Choosing operators to bound an ionization energy: 7 electrons in 6 orbitals of NC···H···N=CH₂ with H1 1.29 Å from C2 and 1.25 Å from N4

The reacting complex NC···H···N=CH₂, with H1 1.29 Å from C2 and 1.25 Å from N4, in a straight line. It lies in the xy plane. Bond lengths in Å: C2–N3 1.14. We keep 7 electrons in 6 atom-centred combinations of ROHF/6-31G* orbitals of the doublet, and freeze the other 22. They are 1 = sp(N4), 2 = s(H1), 3 = sp(C2→H1), 4 = pz(C2), 5 = pz(N3), 6 = p(N4).

Let a_p and b_p remove an up and a down electron from orbital p, and E_pq = a_p†a_q + b_p†b_q. Then H = Σ h_pq E_pq + ½ Σ (pq|rs) (E_pq E_rs − δ_qr E_ps) is defined by these rounded integrals, with h_pq = h_qp and (pq|rs) = (qp|rs) = (rs|pq). Any others are set to zero. That can drop small repulsion integrals, apart from their mean field, which we add to h. With that and the rounding, this H is only a model of the active space. Energies are in millihartree.
h11 = −3050, h22 = −2594, h33 = −2693, h44 = −2322, h55 = −1844, h66 = −2542, h12 = −243, h13 = 27, h16 = 106, h23 = −314, h26 = 219, h36 = 4, h45 = −166
(11|11) = 841, (11|22) = 446, (11|33) = 260, (11|44) = 217, (11|55) = 150, (11|66) = 650, (22|22) = 883, (22|33) = 483, (22|44) = 360, (22|55) = 215, (22|66) = 382, (33|33) = 774, (33|44) = 603, (33|55) = 328, (33|66) = 230, (44|44) = 625, (44|55) = 385, (44|66) = 195, (55|55) = 748, (55|66) = 140, (66|66) = 674
(12|12) = 7, (16|16) = 92, (23|23) = 11, (24|24) = 3, (26|26) = 11, (34|34) = 82, (35|35) = 3, (45|45) = 8
(11|12) = −7, (11|13) = 18, (11|16) = −35, (11|23) = −14, (11|26) = 14, (11|36) = −7, (11|45) = −4, (22|12) = −15, (22|16) = −71, (22|23) = −10, (22|26) = −36, (22|45) = −11, (33|12) = −16, (33|13) = 8, (33|16) = −27, (33|23) = −10, (33|26) = −9, (33|36) = −14, (33|45) = −20, (44|12) = −11, (44|13) = 5, (44|16) = −19, (44|23) = −15, (44|26) = −6, (44|36) = −9, (44|45) = −6, (55|12) = −5, (55|16) = −10, (55|23) = −6, (55|26) = −3, (55|45) = −12, (66|12) = −3, (66|13) = 12, (66|16) = −14, (66|23) = −11, (66|26) = 25, (66|36) = −7, (66|45) = −3
(12|16) = 2, (12|26) = −3, (13|23) = −2, (13|26) = 2, (16|23) = 4, (16|26) = 12, (24|34) = 2, (26|36) = −2, (34|35) = −12, (34|46) = −2

Let E₁ be the lowest energy of this finite-basis H for 7 electrons with total spin 1/2 (sector 1), and E₂ that for 6 electrons with total spin 0 (sector 2), in the same orbitals. To bound E₂ − E₁ we need both energies from both sides. ⟨H⟩ is linear in the moments γ_pq = ⟨E_pq⟩ and Γ(pq|rs) = ⟨E_pq E_rs⟩ − δ_qr γ_ps, the spin-free one- and two-electron reduced density matrices (RDMs). As H is real, we can take the state to be real, with γ_pq = γ_qp and Γ(pq|rs) = Γ(rs|pq) = Γ(qp|sr). Minimizing ⟨H⟩ over all values of the moments that meet a chosen set of necessary conditions is a semidefinite program, and gives a lower bound (the variational 2-RDM method, or bootstrap).

Our operators are the excitations E_pq, the triplet excitations M_pq = √6 b_p†a_q, the singlet pairs S_pq = b_q a_p + b_p a_q, the triplet pairs T_pq = √6 a_q a_p, the hole pairs S† and T†, and c_p = √2 a_p and c†. The square roots only clear fractions. Averaging a state over all directions of its spin leaves γ and Γ unchanged, so we always do so, for trial states too. Then γ and Γ determine the averages of our operators' products. Normal ordering gives
⟨E_pq†E_rs⟩ = δ_pr γ_qs + Γ(qp|rs)
⟨M_pq†M_rs⟩ = 3δ_pr γ_qs − Γ(qp|rs) − 2Γ(qs|rp)
⟨S_pq†S_rs⟩ = Γ(pr|qs) + Γ(ps|qr)
For holes, add 2δ_pq w_rs + 2δ_rs w_pq − δ_ps w_rq − δ_rq w_ps to each Γ(pq|rs), where w = δ − γ.

The N-representability conditions that we impose are:
- Sum rules, two for the number of electrons and one for the total spin: in sector 1, Σ γ_pp = 7, Σ_r Γ(pq|rr) = 6γ_pq and Σ Γ(pq|qp) = −12, and in sector 2, Σ γ_pp = 6, Σ_r Γ(pq|rr) = 5γ_pq and Σ_r Γ(pr|rq) = −γ_pq.
- Box bounds: 0 ≤ γ_pp ≤ 2, 0 ≤ Γ(pp|qq) ≤ 4, and any other γ is within ±1 and Γ within ±2.
- ⟨A†A⟩ ≥ 0 for each single operator A above.
- The square O†O has ⟨O†O⟩ ≥ 0 for every real combination O of the operators in a chosen basis, so that their moment matrix ⟨A†B⟩ is positive semidefinite. It has a block for each type of operator, and the constant 1 counts as type E. Complete blocks give the P (S, T), Q (S†, T†) and G (E, M) conditions.

This H is small enough to diagonalize, so we do that first. To make a trial state for each sector, we take the main kets of its exact lowest state, and optimize and round their amplitudes. Each trial state, which we don't normalize, gives an upper bound. In its kets, pq creates the singlet pair a_p†b_q† + a_q†b_p†, pp creates a_p†b_p†, and a lone p creates a_p†.
ψ₁ = 50|11 33 45 6⟩ + 41|11 33 55 6⟩ + 37|11 23 45 6⟩ + 31|11 33 44 6⟩ + 27|11 23 55 6⟩ + 24|11 23 44 6⟩ + 21|11 22 45 6⟩ + 19|11 45 66 3⟩ + 19|12 33 45 6⟩ − 16|11 33 45 2⟩ + 16|12 33 55 6⟩ + 15|11 22 44 6⟩ + 15|11 22 55 6⟩ − 14|11 33 55 2⟩ + 13|11 22 45 3⟩ + 13|11 44 66 3⟩ + 13|11 55 66 3⟩ − 13|13 22 45 6⟩ + 11|12 33 44 6⟩ + 10|11 22 55 3⟩ − 10|13 22 55 6⟩ − 9|11 26 45 3⟩ − 9|11 33 44 2⟩ + 9|12 45 66 3⟩ + 8|11 22 44 3⟩ + 8|11 45 66 2⟩ − 8|13 22 44 6⟩ − 7|11 26 55 3⟩ − 6|11 26 44 3⟩ + 6|11 44 66 2⟩ + 6|12 44 66 3⟩ + 6|12 55 66 3⟩ + 5|11 55 66 2⟩ + 5|22 33 45 6⟩ + 4|22 33 45 1⟩ + 4|22 33 55 1⟩ + 4|22 33 55 6⟩ − 4|22 45 66 1⟩ + 3|16 22 45 3⟩ + 3|22 33 44 6⟩ − 3|22 44 66 1⟩ + 3|22 45 66 3⟩ − 3|22 55 66 1⟩ + 2|11 25 34 6⟩ − 2|11 44 55 6⟩ + 2|16 22 44 3⟩ + 2|16 22 55 3⟩ + 2|22 33 44 1⟩ + |11 34 66 5⟩
Its energy is U₁ ≈ −11834.525, and its correlation energy, counted from the determinant of its most occupied natural orbitals, is 45. The orbitals hold 1.84, 0.79, 1.35, 0.94, 1.06 and 1.02 electrons.

ψ₂ = 50|11 23 45⟩ − 42|11 36 45⟩ + 39|11 33 45⟩ + 36|11 23 44⟩ + 35|11 22 45⟩ − 32|11 36 44⟩ + 31|11 23 55⟩ + 28|11 22 44⟩ + 28|11 33 55⟩ + 27|11 33 44⟩ − 26|11 26 45⟩ − 23|11 26 44⟩ − 23|11 36 55⟩ + 21|11 22 55⟩ − 20|12 36 45⟩ − 15|12 36 44⟩ − 14|11 26 55⟩ − 13|13 22 45⟩ + 11|12 33 45⟩ − 11|12 36 55⟩ + 11|16 22 45⟩ − 10|13 22 44⟩ + 9|11 45 66⟩ − 9|13 22 55⟩ + 9|16 22 44⟩ + 8|12 33 55⟩ + 7|11 44 66⟩ + 7|12 33 44⟩ − 7|22 36 45⟩ + 6|16 22 55⟩ − 6|23 45 66⟩ − 5|11 34 56⟩ − 5|13 45 66⟩ − 5|22 36 44⟩ − 5|33 45 66⟩ + 4|11 25 34⟩ + 4|11 55 66⟩ − 4|13 44 66⟩ − 4|22 36 55⟩ − 4|23 44 66⟩ − 3|23 55 66⟩ − 3|33 44 66⟩ − 3|33 55 66⟩ − 2|12 34 56⟩ + 2|12 45 66⟩ + 2|16 33 45⟩ − 2|22 45 66⟩ + 2|26 33 45⟩
Its energy is U₂ ≈ −11394.291, and its correlation energy, counted from the determinant of its most occupied natural orbitals, is 77. The orbitals hold 1.81, 0.80, 0.92, 1.07, 0.93 and 0.47 electrons. We also solve each sector with complete blocks beforehand, and use those bounds and the exact energies to decide when to stop.

Each sector's gap is its U minus its lower bound, a gain is a rise of that bound, and the window on E₂ − E₁ is the sum of the two gaps. We use one basis for both sectors. We start from 73 operators, and add 11 by a quick search in sector 1 that, after each solve, takes the candidate with the highest estimated gain per operator. That gives this basis:
Complete blocks: c, c†
Block E: all but E11, E13, E14, E15, E21, E26, E36, E41, E46, E51, E56, E63, E64 and E65
Block M: M22, M23, M24, M25, M32, M33, M34, M35, M42, M43, M44, M45, M52, M53, M54, M55
Block S: S22, S23, S24, S25, S33, S34, S35, S44, S45, S55
Block S†: S22†, S23†, S24†, S25†, S26†, S33†, S34†, S35†, S44†, S45†, S55†
Block T: T23, T24, T25, T34, T35, T45
Block T†: T23†, T24†, T25†, T34†, T35†, T45†
The bounds are then −12195 and −11784.

At each step we look for single operators or groups of up to three that would rule out either sector's minimizer, and shortlist them by cheap estimates that use the trial states. We try each candidate by solving both sectors again, and keep the one that narrows the window most per operator. Those that we show or work through are picked afterwards: the winner, the best for each sector alone, and a sample that favours the better ones. We give each with the lowest eigenvalue that its block would have at each sector's minimizer. It can gain only where that is negative. Choices are made before rounding, and ties or very near ties are broken arbitrarily. Gains, losses and computed bounds follow from the rounded gaps, so a very small gain or loss shows as zero. Moments, matrix entries, weights and other diagnostics are each rounded from unrounded values, so they can disagree in the last digits, or show as zero when small. Numbers are computed in floating point unless they are called proved. Proved bounds are rounded outwards, and their differences come from the printed numbers. By the minimizer we mean the optimal moments, taken near their analytic centre if they aren't unique.

The dual solution is a certificate: it writes ⟨H⟩ as the bound plus nonnegative terms, such as weighted squares. A term's slack is its value in ψ, so the slacks add up to the gap and show where the bound, or ψ, falls short. In a tight certificate, an operator's square can therefore have a large weight only if the operator nearly annihilates ψ. A certificate's split into squares isn't unique, so squares that we quote in different places can come from different splits.

Step 1. The gaps are 360 and 390. We try 21 candidates, and show 7.
Sector 1. Terms with most slack, taking at most one from each block: the square of E22 + 0.87 E33 + 0.86 E44 − 3.53 + … with weight 245 has 59; 14(2 − Γ(33|36)) has 29; 14(2 + Γ(36|55)) has 27.
Sector 1. The off-diagonal moments that lower the minimizer's energy most, relative to ψ₁, are Γ(33|36) = 2 (−0.09 in ψ₁; coefficient −28 in ⟨H⟩, counting every term with this moment), γ26 = −0.46 (−0.34 in ψ₁; coefficient 438 in ⟨H⟩), γ12 = 0.53 (0.44 in ψ₁; coefficient −486 in ⟨H⟩) and Γ(16|16) = −0.41 (0.01 in ψ₁; coefficient 92 in ⟨H⟩).
Sector 2. Slack in each block or other part of the certificate, leaving out any that rounds to zero: box bounds 150, single operators 6, E 139, M 5, S 23, S† 23, c 23, c† 21.
Sector 2. Terms with most slack: the square of E33 + 0.83 E44 + 0.67 E55 − 2.98 + … with weight 380 has 69; 14(2 − Γ(33|36)) has 32.
The minimizer in sector 1 has Γ(26|63) = 2 (−0.33 in ψ₁; coefficient −4 in ⟨H⟩), Γ(33|36) = 2 (−0.09 in ψ₁; coefficient −28 in ⟨H⟩), γ22 = 0.86, γ23 = 0.69, γ33 = 1.24, Γ(26|33) = −0.89, Γ(26|62) = 0.60, Γ(33|33) = 0.53 and Γ(36|63) = −1.03. For O = E63 − 0.7 E62 − 0.6 E33,
⟨O†O⟩ = [γ33 + Γ(36|63)] + 0.49[γ22 + Γ(26|62)] + 0.36[γ33 + Γ(33|33)] − 1.4[γ23 + Γ(26|63)] − 1.2Γ(33|36) + 0.84Γ(26|33) = 0.21 + 0.72 + 0.64 − 3.77 − 2.40 − 0.75 = −5.35, against 0.75 in ψ₁.
add | eigenvalue in sector 1 | in sector 2 | gain in sector 1 | in sector 2
E21 | −2.6 | −3.2 | 56 | 78
E63 | −4.3 | −4.3 | 75 | 73
M46 | −7.1 | −8.4 | 16 | 20
S26 | −0.72 | −1.3 | 11 | 15
S11† | −3.9 | −3.8 | 15 | 16
T12†, T26†, T36† | −3.2 | −2.1 | 22 | 15
T26†, T36† | −2.8 | −1.0 | 11 | 4
We keep E63, which moves an electron from sp(C2→H1) to p(N4).

Step 2. The gaps are 284.7 and 317. We try 22 candidates, and show 6.
The minimizer in sector 2 has Γ(12|62) = 2 (−0.09 in ψ₂; coefficient −6 in ⟨H⟩), Γ(26|36) = 2 (0.07 in ψ₂; coefficient −4 in ⟨H⟩), γ22 = 0.84, γ33 = 1.08, γ66 = 0.61, Γ(12|21) = −0.48, Γ(12|36) = −0.22, Γ(26|62) = −0.24 and Γ(36|63) = −0.15. For O = E26 − 0.8 E12 − 0.6 E63,
⟨O†O⟩ = [γ66 + Γ(26|62)] + 0.64[γ22 + Γ(12|21)] + 0.36[γ33 + Γ(36|63)] − 1.6Γ(12|62) − 1.2Γ(26|36) + 0.96Γ(12|36) = 0.37 + 0.23 + 0.33 − 3.20 − 2.40 − 0.21 = −4.88, against 0.89 in ψ₂.
add | eigenvalue 1 | eigenvalue 2 | gain 1 | gain 2
E26 | −3.6 | −3.9 | 65.8 | 89
M12, M26 | −6.2 | −6.7 | 33.8 | 47
M26, M62 | −5.8 | −5.1 | 48.5 | 48
S16 | −3.6 | −3.7 | 11.9 | 12
S66 | −5.3 | −5.5 | 29.0 | 30
S11†, S16†, S66† | −7.2 | −7.0 | 101.6 | 105
We keep E26, which moves an electron from p(N4) to s(H1). The operator E26 + 0.7 E22 takes an electron from the antibonding combination of p(N4) and s(H1), φ6 + 0.7φ2 (where φ_p is orbital p), which holds only 0.13 electrons. So its square averages to only 0.11 in ψ₂, against 0.48 for E26 alone. The new certificate in sector 2 has E26 in the square of E33 + 0.77 E22 + 0.65 E26 − 2.69 + …, with weight 71.

Step 3. The gaps are 218.9 and 227.8. We try 20 candidates, and show 9.
Sector 1. Off the diagonal, the energy is lowered most by γ26 = −0.45 (−0.34 in ψ₁; coefficient 438 in ⟨H⟩), γ12 = 0.53 (0.44 in ψ₁; coefficient −486 in ⟨H⟩) and Γ(16|16) = −0.44 (0.01 in ψ₁; coefficient 92 in ⟨H⟩).
The minimizer in sector 2 has Γ(12|12) = −2 (0.07 in ψ₂; coefficient 7 in ⟨H⟩), γ11 = 1.73, γ22 = 0.82 and Γ(12|21) = −0.50. For O = E12 + 0.8 E21,
⟨O†O⟩ = [γ22 + Γ(12|21)] + 0.64[γ11 + Γ(12|21)] + 1.6Γ(12|12) = 0.32 + 0.79 − 3.20 = −2.09, against 1.2 in ψ₂.
add | eigenvalue 1 | eigenvalue 2 | gain 1 | gain 2
E21 | −1.9 | −1.9 | 44.3 | 57.2
E46 | −2.7 | −2.1 | 14.1 | 10.9
E64 | −2.8 | −2.4 | 16.2 | 12.9
M12, M21 | −4.8 | −4.8 | 31.3 | 41.4
M12, M21, M31 | −5.6 | −5.3 | 37.5 | 48.3
S11 | −2.6 | −2.7 | 11.7 | 12.3
S66† | −1.9 | −0.33 | 7.2 | 0.4
T16, T26, T36 | −0.71 | −0.41 | 5.5 | 4.3
T36† | −0.88 | −0.78 | 12.0 | 6.5
We keep E21, which moves an electron from sp(N4) to s(H1).

Step 4. The gaps are 174.6 and 170.6. We try 20 candidates, and show 5.
The minimizer in sector 2 has Γ(13|32) = −1.03 (−0.35 in ψ₂; coefficient −4 in ⟨H⟩), Γ(12|31) = −0.11 (−0.73 in ψ₂; coefficient 0 in ⟨H⟩), Γ(13|31) = −1.15 (−0.79 in ψ₂; coefficient 0 in ⟨H⟩), γ22 = 0.78, γ23 = 0.70, γ33 = 1.20, Γ(12|21) = −0.32, Γ(12|32) = 0.17 and Γ(23|32) = 0.29. For O = E13 − 0.5 E12 + 0.5 E23,
⟨O†O⟩ = [γ33 + Γ(13|31)] + 0.25[γ22 + Γ(12|21)] + 0.25[γ33 + Γ(23|32)] − [γ23 + Γ(12|31)] + Γ(13|32) − 0.5Γ(12|32) = 0.05 + 0.12 + 0.37 − 0.59 − 1.03 − 0.09 = −1.17, against 0.11 in ψ₂.
add | eigenvalue 1 | eigenvalue 2 | gain 1 | gain 2
E13 | −1.3 | −1.2 | 20.6 | 33.0
E36 | −1.1 | −1.4 | 14.2 | 38.4
M63 | −3.1 | −3.4 | 24.1 | 14.4
S26 | −1.2 | −0.59 | 3.0 | 6.3
T12, T26, T36 | −0.68 | −0.38 | 5.8 | 3.4
We keep E13, which moves an electron from sp(C2→H1) to sp(N4). The new certificate in sector 2 has E13 in the square of E12 + 0.94 E22 − 0.87 E13 − 3.52 + …, with weight 31.

Step 5. The gaps are 154.0 and 137.6. We try 21 candidates, and show 7.
Sector 2. Slack by part: box bounds 15, single operators 6, E 79, M 8, S 12, S† 4, T 1, c 10, c† 3.
Sector 2. Terms with most slack: the square of E33 + 0.98 E22 + 0.8 E44 − 3.13 + … with weight 314 has 28; the square of c2 − 0.57 c3 − 0.42 c1 + 0.39 c6 with weight 233 has 10; 4.0(2 − Γ(34|64)) has 8.
The minimizer in sector 2 has Γ(35|56) = −1.56 (0.24 in ψ₂; coefficient 0 in ⟨H⟩), γ55 = 0.80, Γ(33|55) = 1.02, Γ(35|53) = −0.24, Γ(36|55) = −0.35, Γ(55|66) = 0.54 and Γ(56|65) = 0.27. For O = M35 − 0.9 M65,
⟨O†O⟩ = [3γ55 − 2Γ(33|55) − Γ(35|53)] + 0.81[3γ55 − 2Γ(55|66) − Γ(56|65)] + 1.8[Γ(35|56) + 2Γ(36|55)] = 0.60 + 0.85 − 4.07 = −2.62, against 1.9 in ψ₂.
add | eigenvalue 1 | eigenvalue 2 | gain 1 | gain 2
E36 | −1.1 | −1.0 | 15.4 | 24.0
M36 | −3.3 | −3.9 | 10.4 | 8.0
M63 | −3.0 | −3.2 | 22.6 | 12.8
M65 | −1.3 | −1.9 | 0.0 | 5.5
S36 | −3.7 | −3.8 | 10.3 | 10.4
S66† | −1.4 | −0.36 | 7.1 | 3.6
T46 | −0.44 | −1.6 | 0.0 | 6.3
We keep E36, which moves an electron from p(N4) to sp(C2→H1). The new certificate in sector 2 has E36 in the square of E36 + 0.65 E26 + 0.61 E55 − 1.08 + …, with weight 19.

Step 6. The gaps are 138.6 and 113.6. We try 20 candidates, and show 7.
Sector 2. Off the diagonal, the energy is lowered most by γ12 = 0.52 (0.43 in ψ₂; coefficient −486 in ⟨H⟩), Γ(16|16) = −0.48 (−0.11 in ψ₂; coefficient 92 in ⟨H⟩) and γ16 = 0.08 (0.16 in ψ₂; coefficient 212 in ⟨H⟩).
The minimizer in sector 1 has Γ(34|46) = 2 (0.04 in ψ₁; coefficient −4 in ⟨H⟩), γ44 = 0.97, Γ(34|43) = −0.74 and Γ(46|64) = −0.97. For O = E64 − 0.9 E34,
⟨O†O⟩ = [γ44 + Γ(46|64)] + 0.81[γ44 + Γ(34|43)] − 1.8Γ(34|46) = 0.00 + 0.19 − 3.60 = −3.41, against 0.61 in ψ₁.
add | eigenvalue 1 | eigenvalue 2 | gain 1 | gain 2
E46 | −2.6 | −2.2 | 14.3 | 11.8
E64 | −2.7 | −2.3 | 16.0 | 14.3
M46 | −4.9 | −5.4 | 7.4 | 10.3
M63 | −2.8 | −3.0 | 17.8 | 7.7
M64 | −4.8 | −5.1 | 8.6 | 9.7
S46 | −1.9 | −1.5 | 6.6 | 5.5
T56† | −0.070 | −1.2 | 0.0 | 2.1
We keep E64, which moves an electron from pz(C2) to p(N4). The new certificate in sector 1 has E64 in the square of E64 − 0.09 E34 − 0.09 E43 + 0.03 E42, with weight 22, and its cross terms with E64 supply all of the coefficient −4 of Γ(34|46) in ⟨H⟩.

Step 7. The gaps are 122.6 and 99.3. We try 30 candidates, and show 5.
Sector 1. Slack by part: single operators 14, E 73, M 6, S 5, S† 8, c 13, c† 4.
Sector 1. Terms with most slack: the square of E22 + 0.7 E33 + 0.61 E44 − 2.75 + … with weight 242 has 26; the square of c2 − 0.62 c3 − 0.4 c1 + 0.4 c6 with weight 326 has 13; the square of S56† with weight 22 has 10.
Sector 1. Off the diagonal, the energy is lowered most by γ26 = −0.46 (−0.34 in ψ₁; coefficient 438 in ⟨H⟩), Γ(16|16) = −0.44 (0.01 in ψ₁; coefficient 92 in ⟨H⟩), γ12 = 0.471 (0.440 in ψ₁; coefficient −486 in ⟨H⟩) and Γ(34|43) = −0.74 (−0.64 in ψ₁; coefficient 82 in ⟨H⟩).
The minimizer in sector 1 has Γ(16|16) = −0.44 (0.01 in ψ₁; coefficient 92 in ⟨H⟩), γ11 = 1.78, γ66 = 1.11, Γ(11|11) = 1.56 and Γ(66|66) = 0.24. For O = S11† + S66†,
⟨O†O⟩ = [4 − 4γ11 + 2Γ(11|11)] + [4 − 4γ66 + 2Γ(66|66)] + 4Γ(16|16) = 0.00 + 0.04 − 1.76 = −1.72, against 0.25 in ψ₁.
add | eigenvalue 1 | eigenvalue 2 | gain 1 | gain 2
M66 | −1.2 | −0.29 | 20.0 | 1.6
S11, S66 | −0.82 | −0.50 | 6.2 | 10.0
S11†, S66† | −1.4 | −0.80 | 27.2 | 19.1
T13, T26 | −0.26 | −0.25 | 8.3 | 2.0
T56 | 0.010 | −0.53 | 0.0 | 0.8
We keep S11† and S66†. To see why S66† and S26† go together, note that S66†|11 33 45 2⟩ = −2 S26†|11 33 45 6⟩. These kets have amplitudes −16 and 50 in ψ₁, so they cancel in S66† − 0.64 S26†. Its square averages to 0.024 in ψ₁, against 0.21 for S66† alone. The new certificate in sector 1 has S66† in the square of S11† + 0.64 S66† − 0.19 S26† + 0.12 S22† + …, with weight 32, and its cross terms with S66† supply 82 of the coefficient 92 of Γ(16|16) in ⟨H⟩.

Step 8. The gaps are 95.4 and 80.2. We try 32 candidates, and show 9.
The minimizer in sector 1 has Γ(46|65) = 0 (−0.48 in ψ₁; coefficient 0 in ⟨H⟩), γ44 = 0.96, γ55 = 1.04, γ66 = 1.12, Γ(44|55) = 0.68, Γ(45|45) = 0.31, Γ(45|54) = 0.67, Γ(45|66) = 0.98 and Γ(66|66) = 0.33. For O = M54 + 0.9 M45 + 0.6 M66,
⟨O†O⟩ = [3γ44 − 2Γ(44|55) − Γ(45|54)] + 0.81[3γ55 − 2Γ(44|55) − Γ(45|54)] + 0.36[3γ66 − 3Γ(66|66)] − 5.4Γ(45|45) − 2.28[Γ(45|66) + 2Γ(46|65)] = 0.85 + 0.88 + 0.85 − 1.67 − 2.23 = −1.32, against 1.0 in ψ₁.
add | eigenvalue 1 | eigenvalue 2 | gain 1 | gain 2
E46 | −0.32 | −0.61 | 2.2 | 1.7
E65 | −0.89 | −0.39 | 0.0 | 1.1
M66 | −1.4 | −0.39 | 19.2 | 3.8
S12 | −0.068 | −0.050 | 0.9 | 2.3
S36 | −0.039 | −0.42 | 0.0 | 0.1
S46 | −0.29 | −0.40 | 0.8 | 0.7
T12, T26 | −0.43 | −0.24 | 14.4 | 8.4
T13, T26 | −0.24 | −0.18 | 4.4 | 0.8
T46† | −0.21 | −0.075 | 2.5 | 0.1
We keep M66, which flips the spin in p(N4). The new certificate in sector 1 has M66 in the square of M32 + 0.71 M22 − 0.62 M55 + 0.37 M66 − 0.32 M23 + …, with weight 23, and its cross terms with M66 supply −11 of the coefficient −22 of Γ(23|66) in ⟨H⟩.

Step 9. The gaps are 76.2 and 76.4. We try 31 candidates, and show 8.
Sector 1. Terms with most slack: the square of E22 + 0.95 E33 + 0.8 E44 − 3.66 + … with weight 334 has 14; the square of c2 − 0.63 c3 − 0.42 c1 + 0.37 c6 with weight 312 has 13; the square of M32 + 0.71 M22 − 0.4 M55 − 0.38 M44 + … with weight 28 has 9.
Sector 1. Off the diagonal, the energy is lowered most by γ26 = −0.43 (−0.34 in ψ₁; coefficient 438 in ⟨H⟩), γ12 = 0.50 (0.44 in ψ₁; coefficient −486 in ⟨H⟩) and Γ(26|66) = −0.32 (−0.15 in ψ₁; coefficient 50 in ⟨H⟩).
The minimizer in sector 1 has Γ(25|46) = −0.26 (0.15 in ψ₁; coefficient 0 in ⟨H⟩) and Γ(24|46) = −0.27 (0.16 in ψ₁; coefficient 0 in ⟨H⟩). For A = S56†, B = S46† and C = S24†,
⟨A†A⟩ = 2 − γ55 − γ66 + Γ(55|66) + Γ(56|65) = 0.24
⟨A†B⟩ = −γ45 + Γ(45|66) + Γ(46|65) = −0.48, ⟨B†B⟩ = 2 − γ44 − γ66 + Γ(44|66) + Γ(46|64) = 0.37
⟨A†C⟩ = Γ(25|46) + Γ(26|45) = −0.60, ⟨B†C⟩ = −γ26 + Γ(24|46) + Γ(26|44) = −0.24, ⟨C†C⟩ = 2 − γ22 − γ44 + Γ(22|44) + Γ(24|42) = 0.76
So O = A + 0.7B + 0.6C has ⟨O†O⟩ = −0.90, against 0.27 in ψ₁.
add | eigenvalue 1 | eigenvalue 2 | gain 1 | gain 2
E46 | −0.54 | −0.59 | 1.1 | 1.7
M11 | −2.0 | 0 | 13.7 | 0.0
M26 | −0.84 | −1.0 | 0.6 | 7.3
M36 | −0.38 | −0.32 | 0.6 | 2.9
M64 | −0.27 | −0.50 | 0.6 | 0.5
S46†, S56† | −0.72 | −0.30 | 2.8 | 1.3
T26 | 0.0002 | −0.15 | 0.0 | 0.1
T14†, T15† | −1.0 | −0.16 | 0.0 | 0.0
We keep M11, which flips the spin in sp(N4). The new certificate in sector 1 has M11 in the square of M22 + 0.69 M11 + 0.6 M32 − 0.51 M23 + …, with weight 47, and its cross terms with M11 supply −6.3 of the coefficient −28 of Γ(11|23) in ⟨H⟩.

Step 10. The gaps are 62.5 and 76.4. We try 28 candidates, and show 7.
Sector 1. Slack by part: single operators 1, E 28, M 14, S 4, S† 7, c 9.
The minimizer in sector 2 has Γ(25|46) = −0.27 (0.22 in ψ₂; coefficient 0 in ⟨H⟩) and γ44 = 0.70 (1.07 in ψ₂). For A = M54, B = M26 and C = M55,
⟨A†A⟩ = 3γ44 − 2Γ(44|55) − Γ(45|54) = 1.06
⟨A†B⟩ = −2Γ(25|46) − Γ(26|45) = 0.77, ⟨B†B⟩ = 3γ66 − 2Γ(22|66) − Γ(26|62) = 1.20
⟨A†C⟩ = 3γ45 − 3Γ(45|55) = 1.44, ⟨B†C⟩ = −2Γ(25|56) − Γ(26|55) = −0.97, ⟨C†C⟩ = 3γ55 − 3Γ(55|55) = 2.09
So O = A − 0.8B − 0.8C has ⟨O†O⟩ = −1.6, against 0.54 in ψ₂.
add | eigenvalue 1 | eigenvalue 2 | gain 1 | gain 2
M12, M26, M62 | −1.7 | −1.3 | 19.5 | 13.5
M26 | −0.83 | −1.0 | 9.8 | 7.3
S11 | −0.018 | −0.0082 | 0.3 | 0.1
S36 | −0.40 | −0.53 | 0.2 | 0.2
S36, S66 | −0.45 | −1.0 | 0.4 | 3.0
S13† | −0.14 | −0.17 | 3.0 | 2.6
S56† | −0.33 | −0.26 | 0.1 | 1.2
We keep M26, which moves an electron from p(N4) to s(H1) and flips its spin.

Step 11. The gaps are 52.7 and 69.1. We try 29 candidates, and show 9.
Sector 2. Off the diagonal, the energy is lowered most by γ12 = 0.51 (0.43 in ψ₂; coefficient −486 in ⟨H⟩), γ16 = 0.04 (0.16 in ψ₂; coefficient 212 in ⟨H⟩) and Γ(16|61) = −0.63 (−0.36 in ψ₂; coefficient 92 in ⟨H⟩).
The minimizer in sector 1 has Γ(15|52) = 0 (−0.23 in ψ₁; coefficient 0 in ⟨H⟩) and Γ(14|42) = 0 (−0.21 in ψ₁; coefficient 0 in ⟨H⟩). For A = M44, B = M55 and C = M21,
⟨A†A⟩ = 3γ44 − 3Γ(44|44) = 2.01
⟨A†B⟩ = −Γ(44|55) − 2Γ(45|54) = −1.98, ⟨B†B⟩ = 3γ55 − 3Γ(55|55) = 2.04
⟨A†C⟩ = −Γ(12|44) − 2Γ(14|42) = −0.43, ⟨B†C⟩ = −Γ(12|55) − 2Γ(15|52) = −0.52, ⟨C†C⟩ = 3γ11 − 2Γ(11|22) − Γ(12|21) = 2.94
So O = A + B + 0.3C has ⟨O†O⟩ = −0.22, against 0.30 in ψ₁.
add | eigenvalue 1 | eigenvalue 2 | gain 1 | gain 2
E41, E51 | −0.52 | −0.17 | 0.0 | 0.6
M12 | −0.90 | −0.35 | 0.5 | 0.4
M21 | −0.50 | −0.40 | 11.3 | 7.2
M36 | −0.28 | −0.68 | 2.4 | 1.5
M64 | −0.25 | −0.56 | 0.9 | 0.3
S56 | −0.000062 | −0.15 | 0.0 | 1.0
T13, T36 | −0.16 | −0.091 | 6.5 | 3.2
T26 | 0.0004 | −0.28 | 0.0 | 0.1
T14†, T15† | −0.47 | −0.23 | 0.0 | 0.0
We keep M21, which moves an electron from sp(N4) to s(H1) and flips its spin.

Step 12. The gaps are 41.4 and 61.9. We try 29 candidates, and show 10.
The minimizer in sector 2 has Γ(22|22) = 0.180 (0.26 in ψ₂), Γ(12|22) = 0.194 (0.162 in ψ₂; coefficient −30 in ⟨H⟩), Γ(11|22) = 1.24, Γ(12|21) = −0.39, Γ(12|23) = 0.458, Γ(13|22) = −0.319, Γ(22|23) = 0.261, Γ(22|33) = 0.72 and Γ(23|32) = 0.23. For O = S22 − 0.5 S23 − 0.4 S12,
⟨O†O⟩ = 2Γ(22|22) + 0.25[Γ(22|33) + Γ(23|32)] + 0.16[Γ(11|22) + Γ(12|21)] − 2Γ(22|23) − 1.6Γ(12|22) + 0.4[Γ(12|23) + Γ(13|22)] = 0.360 + 0.238 + 0.136 − 0.522 − 0.310 + 0.056 = −0.042, against 0.054 in ψ₂.
add | eigenvalue 1 | eigenvalue 2 | gain 1 | gain 2
E46 | −0.37 | −0.26 | 0.8 | 0.5
M12 | −0.57 | −0.34 | 4.0 | 3.7
M46 | −0.52 | −0.62 | 0.4 | 0.1
M56, M64, M65 | −0.78 | −2.4 | 1.4 | 0.5
M62 | −0.26 | −0.28 | 8.5 | 3.5
S11 | −0.0051 | −0.052 | 0.2 | 0.4
S12 | −0.034 | −0.057 | 2.3 | 4.7
S12† | −0.11 | −0.12 | 2.1 | 0.8
T56 | 0 | −0.26 | 0.0 | 0.8
T26† | −0.040 | 0.13 | 0.2 | 0.0
We keep M62, which moves an electron from s(H1) to p(N4) and flips its spin.

Step 13. The gaps are 32.9 and 58.4. We try 27 candidates, and show 8.
The minimizer in sector 1 has Γ(34|64) = 0.31 (0.00 in ψ₁; coefficient −4 in ⟨H⟩) and Γ(35|64) = −0.35 (0.00 in ψ₁; coefficient 0 in ⟨H⟩). For A = M64, B = M65 and C = M43,
⟨A†A⟩ = 3γ44 − 2Γ(44|66) − Γ(46|64) = 1.24
⟨A†B⟩ = 3γ45 − 2Γ(45|66) − Γ(46|65) = 1.37, ⟨B†B⟩ = 3γ55 − 2Γ(55|66) − Γ(56|65) = 1.58
⟨A†C⟩ = −3Γ(34|64) = −0.93, ⟨B†C⟩ = −Γ(34|65) − 2Γ(35|64) = 0.71, ⟨C†C⟩ = 3γ33 − 2Γ(33|44) − Γ(34|43) = 2.37
So O = A − 0.9B + 0.5C has ⟨O†O⟩ = −0.92, against 0.70 in ψ₁.
add | eigenvalue 1 | eigenvalue 2 | gain 1 | gain 2
E56 | −0.048 | −0.29 | 0.0 | 0.1
M12 | −0.57 | −0.29 | 4.8 | 6.9
M13 | −0.46 | −0.28 | 2.3 | 2.0
M46 | −0.45 | −0.66 | 0.4 | 0.1
M64, M65 | −0.68 | −0.86 | 0.9 | 0.4
S11 | −0.017 | −0.0077 | 0.4 | 0.2
S12† | −0.12 | −0.11 | 2.3 | 1.3
T56 | 0 | −0.15 | 0.0 | 0.3
We keep M12, which moves an electron from s(H1) to sp(N4) and flips its spin. The operator M12 + 0.4 M22 puts an electron into the bonding combination of sp(N4) and s(H1), φ1 + 0.4φ2, which already holds 1.97 electrons. So its square averages to only 0.043 in ψ₂, against 0.18 for M12 alone. The new certificate in sector 2 has M12 in the square of M22 + 0.6 M12 + 0.49 M33 + 0.18 M44 + …, with weight 71, and its cross terms with M12 supply −16 of the coefficient −22 of Γ(12|44) in ⟨H⟩.

Step 14. The gaps are 28.12 and 51.5. We try 31 candidates, and show 7.
The minimizer in sector 2 has Γ(33|44) = 0.77 (0.97 in ψ₂) and Γ(36|55) = −0.24 (−0.48 in ψ₂; coefficient 0 in ⟨H⟩). For A = S34, B = S35 and C = S56,
⟨A†A⟩ = Γ(33|44) + Γ(34|43) = 0.25
⟨A†B⟩ = Γ(33|45) + Γ(34|53) = 0.406, ⟨B†B⟩ = Γ(33|55) + Γ(35|53) = 0.68
⟨A†C⟩ = Γ(35|46) + Γ(36|45) = −0.09, ⟨B†C⟩ = Γ(35|56) + Γ(36|55) = 0.23, ⟨C†C⟩ = Γ(55|66) + Γ(56|65) = 0.60
So O = A − 0.7B + 0.4C has ⟨O†O⟩ = −0.090, against 0.058 in ψ₂.
add | eigenvalue 1 | eigenvalue 2 | gain 1 | gain 2
E46, E65 | −0.30 | −0.57 | 0.93 | 0.7
M56, M64, M65 | −0.70 | −2.0 | 1.05 | 0.6
M61 | −0.14 | −0.23 | 0.92 | 3.9
M64 | −0.14 | −0.32 | 0.23 | 0.2
S56 | −0.0093 | −0.055 | 0.00 | 0.1
S12† | −0.071 | −0.047 | 0.78 | 0.3
T16, T26, T36 | −0.22 | −0.41 | 0.09 | 0.4
We keep M61, which moves an electron from sp(N4) to p(N4) and flips its spin.

Step 15. The gaps are 27.20 and 47.6. We try 27 candidates, and show 6.
Sector 2. Terms with most slack: the square of E22 + 0.67 E33 + 0.43 E44 − 1.84 + … with weight 362 has 12; the square of S34 − 0.4 S35 − 0.28 S25 − 0.1 S24 with weight 51 has 4.0; the square of S34† + 0.52 S24† + 0.31 S35† + 0.28 S25† with weight 32 has 3.1.
Sector 2. Off the diagonal, the energy is lowered most by γ12 = 0.47 (0.43 in ψ₂; coefficient −486 in ⟨H⟩), Γ(16|61) = −0.55 (−0.36 in ψ₂; coefficient 92 in ⟨H⟩) and γ16 = 0.09 (0.16 in ψ₂; coefficient 212 in ⟨H⟩).
The minimizer in sector 2 has Γ(15|46) = 0.63 (−0.08 in ψ₂; coefficient 0 in ⟨H⟩). For A = M16, B = M54 and C = M55,
⟨A†A⟩ = 3γ66 − 2Γ(11|66) − Γ(16|61) = 0.34
⟨A†B⟩ = −2Γ(15|46) − Γ(16|45) = −1.28, ⟨B†B⟩ = 3γ44 − 2Γ(44|55) − Γ(45|54) = 1.13
⟨A†C⟩ = −2Γ(15|56) − Γ(16|55) = 0.61, ⟨B†C⟩ = 3γ45 − 3Γ(45|55) = 1.45, ⟨C†C⟩ = 3γ55 − 3Γ(55|55) = 2.06
So O = A + 0.9B − 0.6C has ⟨O†O⟩ = −2.6, against 0.22 in ψ₂.
add | eigenvalue 1 | eigenvalue 2 | gain 1 | gain 2
E15 | −0.16 | −0.40 | 0.02 | 0.9
E46, E65 | −0.34 | −0.61 | 1.04 | 0.5
E56 | −0.028 | −0.24 | 0.00 | 0.0
M16 | −0.66 | −1.7 | 2.57 | 4.6
S36 | −0.50 | −0.33 | 0.09 | 0.3
S36† | −0.43 | −0.085 | 0.46 | 0.3
We keep M16, which moves an electron from p(N4) to sp(N4) and flips its spin.

With 16 operators added, the gaps are 24.63 and 43.0. We stop here to keep the program small. Complete blocks would leave 12.02 and 23.48. This is what each of the earlier choices is now worth:
operators | loss in sector 1 if removed | in sector 2
E63 | 4.73 | 7.8
E26 | 14.6 | 23.4
E21 | 29.3 | 36.2
E13 | 3.69 | 6.8
E36 | 7.0 | 5.9
E64 | 15.1 | 14.9
S11†, S66† | 10.4 | 6.0
M66 | 5.19 | 0.0
M11 | 3.59 | 0.0
M26 | 17.5 | 16.3
M21 | 13.5 | 12.6
M62 | 5.12 | 7.4
M12 | 5.6 | 6.6
M61 | 2.57 | 7.5

The sum-of-squares certificate for the conditions that we chose, rounded to rational numbers and verified in exact arithmetic, proves E₁ ≥ −11859.16. These are some of its main squares:
weight | operator | slack
610 | E55 + 0.74 E44 + 0.61 E33 − 2.96 + … | 1.7
567 | E22 + 0.34 E33 − 0.26 E21 − 1.25 + … | 3.0
211 | E33 + 0.75 E44 − 0.51 E32 − 2.07 + … | 1.7
129 | M22 − 0.37 M23 + 0.29 M26 − 0.28 M21 + … | 4.0
The sum E44 + E55 counts the electrons in pz(C2) and pz(N3) together, and that number fluctuates much less than its parts: its variance is 0.0006 in ψ₁, against 0.33 for E55 alone.

The sum-of-squares certificate for the conditions that we chose, rounded to rational numbers and verified in exact arithmetic, proves E₂ ≥ −11437.3. These are some of its main squares:
weight | operator | slack
546 | E33 + 0.75 E44 + 0.61 E55 − 2.69 + … | 5.7
381 | E22 − 0.35 E23 + 0.26 E12 − 0.44 + … | 7.2
92 | M22 + 0.5 M12 + 0.45 M33 − 0.36 M21 + … | 1.9
33 | M44 + 0.99 M55 + 0.93 M66 + 0.73 M33 + … | 1.4
The sum E44 + E55 counts the electrons in pz(C2) and pz(N3) together, and that number fluctuates much less than its parts: its variance is 0 in ψ₂, against 0.32 for E44 alone.

With the trial states, we have proved −11859.2 ≤ E₁ ≤ −11834.5 and −11437.3 ≤ E₂ ≤ −11394.2, and so 397.2 ≤ E₂ − E₁ ≤ 465.0. In particular, sector 1 is the lower. This holds for this rounded H, and is not a bound for the real molecule. Our earlier diagonalization gave E₂ − E₁ ≈ 437.7.